Lowest level of a polyomino of 16 squares with free, hard and attractive walls

· · · A · · · ·
· B C D E F G H
I J K L M N · ·
· · O P · · · ·

In the union of these 16 unit squares, a particle has the energy ∫|∇ψ|² + ∮αψ², so that ∂ψ/∂n + αψ = 0 on the boundary. Here α = −1 along the bottom of MN; α = ∞ (hard, ψ = 0) along the top of BC, the left of O and the right of H; and α = 0 (free, or Neumann) on every other wall. Bound the lowest eigenvalue λ, in the continuum, and decide its sign. Which shared edges matter most to the lower bound?

Bounds are rounded outwards (lower ones down, upper ones up). Gaps and losses come from the printed numbers.

Along a straight run of squares, the energy per unit probability is at least the lowest level of an interval with the same length and end coefficients.

direction | runs | length | α at the ends | level ≥
along x | A | 1 | 0, 0 | 0
along x | BCDEFGH | 7 | 0, ∞ | 0.050
along x | IJKLMN | 6 | 0, 0 | 0
along x | OP | 2 | 0, ∞ | 0.616
along y | ADLP | 4 | 0, 0 | 0
along y | BJ | 2 | 0, ∞ | 0.616
along y | CKO | 3 | 0, ∞ | 0.274
along y | EM, FN | 2 | −1, 0 | −1.067
along y | G, H, I | 1 | 0, 0 | 0

No square's two runs are cheaper than M's, so slicing gives λ ≥ −1.067.

From above, try a piecewise bilinear ψ with these corner values:

 ·  ·  ·  1  1  ·  ·  ·  ·
 ·  0  0  0  2  4  3  2  0
 0  0  0  1  4  6  6  2  0
 0  0  0  1  5 16 20  ·  ·
 ·  ·  0  2  2  ·  ·  ·  ·

Summed over A to P, ∫|∇ψ|² = (10 + 0 + 4 + 52 + 48 + 40 + 60 + 24 + 0 + 0 + 6 + 76 + 516 + 904 + 16 + 46)/6 = 901/3 and ∫ψ² = (40 + 0 + 4 + 136 + 600 + 832 + 408 + 48 + 0 + 0 + 12 + 310 + 2400 + 5632 + 28 + 244)/36 = 5347/18. The integral of ψ² is 1337/3 where α = −1. So λ ≤ −2616/5347 ≤ −0.4892.

Hersch's method gives each shared edge its own number p, and adds p∫ψ² over that edge to the energy on one side and −p∫ψ² on the other, which changes nothing in total. Each square then separates into intervals with these Robin coefficients at their ends (α at walls), and λ is at least the lowest square's level. The table gives each interval's two coefficients and its ground state, with rounded constants and coordinates measured within the square, and adds up the exact levels, each rounded down.

square | x ends: ground state | y ends: ground state | level ≥
A | (0, 0): 1 | (−0.55, 0): cosh(0.817(1−y)) | −0.668
B | (0, −1.14): cosh(1.32x) | (−0.61, ∞): sin(1.04(1−y)) | −1.734 + 1.082 = −0.652
C | (1.14, −1.64): cosh(1.66x + 0.84) | (−0.18, ∞): sin(1.45(1−y)) | −2.763 + 2.093 = −0.670
D | (1.64, −0.72): sinh(0.447x + 0.28) | (−0.64, 0.55): cosh(0.675(1−y) + 1.1) | −0.201 − 0.456 = −0.657
E | (0.72, −0.24): cos(0.514x − 0.95) | (−0.72, 0): cosh(0.965(1−y)) | 0.264 − 0.931 = −0.667
F | (0.24, 0.88): cos(0.975x − 0.24) | (−1.08, 0): cosh(1.27(1−y)) | 0.951 − 1.604 = −0.653
G | (−0.88, 1.21): sinh(0.815(1−x) + 0.82) | (0, 0): 1 | −0.665
H | (−1.21, ∞): sinh(0.811(1−x)) | (0, 0): 1 | −0.658
I | (0, −0.55): cosh(0.817x) | (0, 0): 1 | −0.668
J | (0.55, −1): cosh(1.08x + 0.56) | (0, 0.61): cos(0.710y) | −1.163 + 0.503 = −0.660
K | (1, −1.08): cosh(1.09x + 1.6) | (0.38, 0.18): cos(0.726y − 0.48) | −1.190 + 0.526 = −0.664
L | (1.08, −1.42): cosh(1.44x + 0.97) | (1, 0.64): cos(1.19y − 0.70) | −2.083 + 1.419 = −0.664
M | (1.42, −0.34): sin(0.660x + 0.44) | (−1, 0.72): cosh(1.05(1−y) + 0.84) | 0.435 − 1.096 = −0.661
N | (0.34, 0): cos(0.552(1−x)) | (−1, 1.08): sinh(0.988(1−y) + 1.6) | 0.304 − 0.976 = −0.672
O | (∞, −1.07): sinh(0.461x) | (0, −0.38): cosh(0.658y) | −0.213 − 0.434 = −0.647
P | (1.07, 0): cos(0.882(1−x)) | (0, −1): cosh(1.20y) | 0.777 − 1.440 = −0.663

Hence λ ≥ −0.672, set by N. Subdividing tightens this. Each row below uses the optimal p on its grid for the lower bound, and Rayleigh–Ritz with piecewise biquadratic functions for the upper one. The best trial state's kinetic energy is 1.14. Graded parts grow as 1:3:5:… from both ends.

parts per side | numbers p | functions | lower | upper | gap/kinetic energy | time
1 | 20 | 78 | −0.666 | −0.610 | 4.9% | 10 ms
2 equal | 104 | 286 | −0.646 | −0.619 | 2.4% | 30 ms
4 graded | 464 | 1086 | −0.6325 | −0.6245 | 0.70% | 60 ms
8 graded | 1952 | 4222 | −0.6280 | −0.6255 | 0.22% | 0.2 s
16 graded | 8000 | 16638 | −0.62654 | −0.62581 | 0.064% | 0.9 s

The attraction pulls λ below zero, which the bilinear trial state is the first to prove.

The undivided squares give −0.6656 with optimal p. Here one edge at a time is held at p = 0, a plain Neumann cut, and the others are re-optimized.

edge | size of its best p | λ ≥ | loss
L–M | 1.42 | −0.9457 | 0.2801
F–N | 1.08 | −0.9205 | 0.2549
M–N | 0.34 | −0.8630 | 0.1974
F–G | 0.88 | −0.7327 | 0.0671
E–M | 0.72 | −0.7246 | 0.0590
L–P | 1.00 | −0.6969 | 0.0313
D–E | 0.72 | −0.6893 | 0.0237
G–H | 1.21 | −0.6833 | 0.0177
D–L | 0.64 | −0.6789 | 0.0133
C–D | 1.64 | −0.6784 | 0.0128
O–P | 1.07 | −0.6750 | 0.0094
K–L | 1.08 | −0.6742 | 0.0086
E–F | 0.24 | −0.6724 | 0.0068
A–D | 0.55 | −0.6717 | 0.0061

No other edge costs more than the last row. The largest p, 1.64 at C–D, isn't the most needed: its two squares hold 1.3% of the best trial state, and those of L–M hold 28%.